A one-dimensional complex A₂BC with contact forces

The real line holds two bosons A of mass 5 and charge −1, one particle B of mass 3 and charge 1 and one particle C of mass 5 and charge 1. H = Σpᵢ²/2mᵢ + Σgᵢⱼδ(xᵢ − xⱼ) over six pairs (ħ = 1), with the charges' products g(AA) = 1, g(AB) = −1, g(AC) = −1 and g(BC) = 1. Is A₂BC stable, and where is the bottom E of its spectrum?

Decimal bounds, including those on the margin of stability, are rounded outwards (lower ones down, upper ones up). Percentages come from the printed bounds.

A pair of reduced mass μ has the cusp exp(−κ|x|), with κ = −μg: κ(AA) = −1 × 5/2 = −5/2, κ(AB) = 1 × 15/8 = 15/8, κ(AC) = 1 × 5/2 = 5/2 and κ(BC) = −1 × 15/8 = −15/8. So AB is bound at −½ × 15/8 × 1 = −15/16 and AC is bound at −½ × 5/2 × 1 = −5/4.

Hall–Post: the internal kinetic energy is the sum of the pairs' relative ones with weights (mᵢ + mⱼ)/18, and each weight divides that pair's energy. Dropping the AA and BC repulsion leaves E ≥ −2 × (15/16)/(4/9) − 2 × (5/4)/(5/9) = −279/32 ≥ −8.7188.

Barta: E is at least the least Hψ/ψ of any positive ψ. The product ψ of the six cusps cancels every δ, and decays in each gap at the rate a = Σκ of the pairs spanning it. With vᵢ = −∂ᵢ ln ψ/mᵢ, the six orderings up to reflection have
ordering | a | v | Hψ/ψ = −Σ½mv²
AABC | 15/8, 35/4, 25/8 | −3/8, −11/8, 15/8, 5/8 | −45/128 − 605/128 − 675/128 − 125/128 = −725/64
AACB | 15/8, 35/4, 15/8 | −3/8, −11/8, 11/8, 5/8 | −45/128 − 605/128 − 605/128 − 75/128 = −665/64
ABAC | 15/8, 0, 25/8 | −3/8, 5/8, −5/8, 5/8 | −45/128 − 75/128 − 125/128 − 125/128 = −185/64
ABCA | 15/8, 0, 15/8 | −3/8, 5/8, −3/8, 3/8 | −45/128 − 75/128 − 45/128 − 45/128 = −105/64
ACAB | 15/8, 0, 15/8 | −3/8, 3/8, −3/8, 5/8 | −45/128 − 45/128 − 45/128 − 75/128 = −105/64
BAAC | 15/8, 0, 25/8 | −5/8, 3/8, −5/8, 5/8 | −75/128 − 45/128 − 125/128 − 125/128 = −185/64
The least value, in AABC, proves E ≥ −725/64 ≥ −11.3282. The rate between AB and AC is 0, so ψ is not normalizable and is no trial state.

The v need not be a gradient. Squaring ∂ᵢ + mᵢvᵢ proves E ≥ −max Σ½mv² whenever the separation speeds of two neighbours, before and after their exchange, add up to at least −2g: −2 for AA, 2 for AB, 2 for AC and −2 for BC. The optimum rounds to this, with v reversed and negated in mirror images.
ordering | v | Σ½mv²
AABC | 0, −0.72, 1.2, 0.01 | 3.45625
AACB | 0, −0.83, 0.83, 0.02 | 3.4451
ABAC | −0.81, −0.08, 0, 0.85 | 3.4561
ABCA | −0.67, 0.59, −0.41, 0.74 | 3.43365
ACAB | −0.82, −0.06, 0.28, 1.02 | 3.4466
BAAC | −0.85, 0.42, −0.58, 0.66 | 3.45475
In BAAC, for instance, BA has 1.27 + 0.73 = 2 with ABAC, AA has 2 × (−1) = −2 and AC has 1.24 + 0.76 = 2 with BACA. Hence E ≥ −3.45625.

For an upper bound, let the rate in a gap depend freely on the two groups that it separates: a = 2.9 for A–ABC, 2.4 for B–A₂C, 3.4 for C–A₂B, 7.4 for A₂–BC and 1.8 for AB–AC.
ordering | probability, rounded to sum to 1 | v | Σ½mv² | contacts Σga
AABC | 0.0452 | −0.58, −0.9, 4/3, 0.68 | 6.689 | 2.9 − 7.4 + 3.4 = −1.1
AACB | 0.0640 | −0.58, −0.9, 1, 0.8 | 6.326 | 2.9 − 7.4 + 2.4 = −2.1
ABAC | 0.1857 | −0.58, 11/30, −0.32, 0.68 | 2.455 | −2.9 − 1.8 − 3.4 = −8.1
ABCA | 0.2177 | −0.58, 11/30, −0.22, 0.58 | 2.005 | −2.9 + 1.8 − 2.9 = −4
ACAB | 0.2630 | −0.58, 0.22, −0.12, 0.8 | 1.958 | −2.9 − 1.8 − 2.4 = −7.1
BAAC | 0.2244 | −0.8, 0.12, −0.32, 0.68 | 2.408 | −2.4 + 1.8 − 3.4 = −4
The unrounded entries give E ≤ −2.6697, and sums of 3, 8 and 24 such functions, with identical particles told apart and then symmetrized, give −2.7053, −2.7976 and −2.8218 (1.2 s).

Against E ≤ −2.8218, relative gaps are 209% for Hall–Post, 301% for Barta and 22% for the unrounded v, whose bound is −3.4488 (9 ms). Dropping the AA repulsion lowers that to −4.253. Dropping the BC repulsion lowers that to −4.354. Uncertified, the optimum's multipliers (and the trial state) give probability 0.169 (0.259) to ACAB, 0.210 (0.201) to BAAC and 0.132 (0.196) to ABAC, the trial state's three likeliest orderings, while ⟨δ⟩ is 0.09 (0.67) for AA, 1.62 (1.54) for AB, 2.01 (1.96) for AC and 0.26 (0.68) for BC.

The same bound on the fragments gives thresholds of at least −2.2223 for B + A₂C, −35/16 for AB + AC, at least −1.8644 for A + ABC, at least −1.8262 for C + A₂B and 0 for A₂ + BC. So A₂BC is stable, by at least 0.5995, or about 21% of |E|.